Saturation field of competing exchange on the bilayer Shastry–Sutherland lattice, J = (1, 0.8, −1)

Spins 1/2 sit on the infinite bilayer Shastry–Sutherland lattice. Its 2D cell has eight sites (A1 to A8), and A2(0,1) is A2 shifted by (0,1) cells. Each cell's 24 bonds form three symmetry classes:
class 1, J₁ = 1: A1–A2, A1–A2(0,1), A1–A3, A1–A3(−1,0), A2–A4, A2–A4(−1,0), A3–A4, A3–A4(0,1), A5–A6, A5–A6(1,0), A5–A8, A5–A8(0,−1), A6–A7, A6–A7(0,−1), A7–A8, A7–A8(−1,0) (in a layer, making separate nets)
class 2, J₂ = 0.8: A1–A4(−1,1), A2–A3, A5–A7(1,−1), A6–A8 (in a layer, making dimers)
class 3, J₃ = −1: A1–A7, A2–A6, A3–A8, A4–A5 (rungs, making dimers)
H = Σ J Sᵢ·Sⱼ − h Σ Sᶻᵢ counts each bond once, with ħ = 1. Bound h*, the least h at which the fully polarized state is a ground state.

Bounds are rounded outwards (lower ones down, upper ones up), and a tiny safety margin can shift even round values. Gaps come from the printed bounds.

Let p₁, p₂, p₃ average the singlet projector Π = 1/4 − S·S by class, and n average ν = 1/2 − Sᶻ. A cell's energy exceeds the polarized state's by −16p₁ − 3.2 p₂ + 4p₃ + 8hn. Since 0 ≤ Πᵢⱼ ≤ νᵢ + νⱼ, and the antiferromagnetic couplings sum to 4.8 at A1, h* ≤ 4.8.

Give a magnon, or one flipped spin, the amplitudes u = −1, 1, 1, −1, −1, 1, −1, 1 on A1, A2, A3, A4, A5, A6, A7, A8 in every cell. A bond's Π is then (Δu)²/2, and by class Σ(Δu)² is 16 × 2² = 64, 0 and 0. So h* ≥ 64/(2 × 8) = 4.

A search for compact bound states of two, three or four magnons found none that beats one magnon.

Spread the coefficients of −16p₁ − 3.2 p₂ + 4p₃ + 8hn over a cluster to make an operator W, perhaps with added terms whose weights cancel over equivalent places. If W ≥ 0, then summing its symmetry copies shows that no state lies below the polarized one, so h* ≤ h. Here is one of 12 clusters tried with tuned weights, the best trade-off of bound and simplicity in its size range:
I, a class-3 bond with four of its ten neighbours: A1, A7, A2, A3, A6, A8
The table has the best h at which a search by Newton's method certified each, to 0.001, with the number of free weights in brackets.
cluster | sites | equal weights | tuned weights | added pair terms | added three-site terms | gap relative to 4.000 | seconds
I | 6 | 4.501 | 4.001 (2) | 4.001 (4) | none free | 0.025% | 0.7

At h = 4.01, number the sites of I from 1 to 6 and share out these weights evenly:
Π, class 1, total −16: −16 over 1–3, 1–4, 2–5, 2–6
Π, class 2, total −3.2: −3.2 over 3–4, 5–6
Π, class 3, total 4: 1.3 over 1–2; 2.7 over 3–5, 4–6
ν, total 32.08: 16 over 1, 2; 16.08 over 3, 4, 5, 6
With 1 to 6 flipped spins, W's lowest levels are 0.013, 0.55, 3.3, 6.1, 19, 32. Interval Cholesky factorization proves W ≥ 0.013 outside the polarized state, where it vanishes, so h* ≤ 4.01. The table's 4.001 comes from a separate certificate at that h, with the weights tuned to seven decimals.

The best upper bound is the table's entry for I with tuned weights, whose certificate isn't printed. So 4.000 ≤ h* ≤ 4.001. The two sides are only 0.001 apart.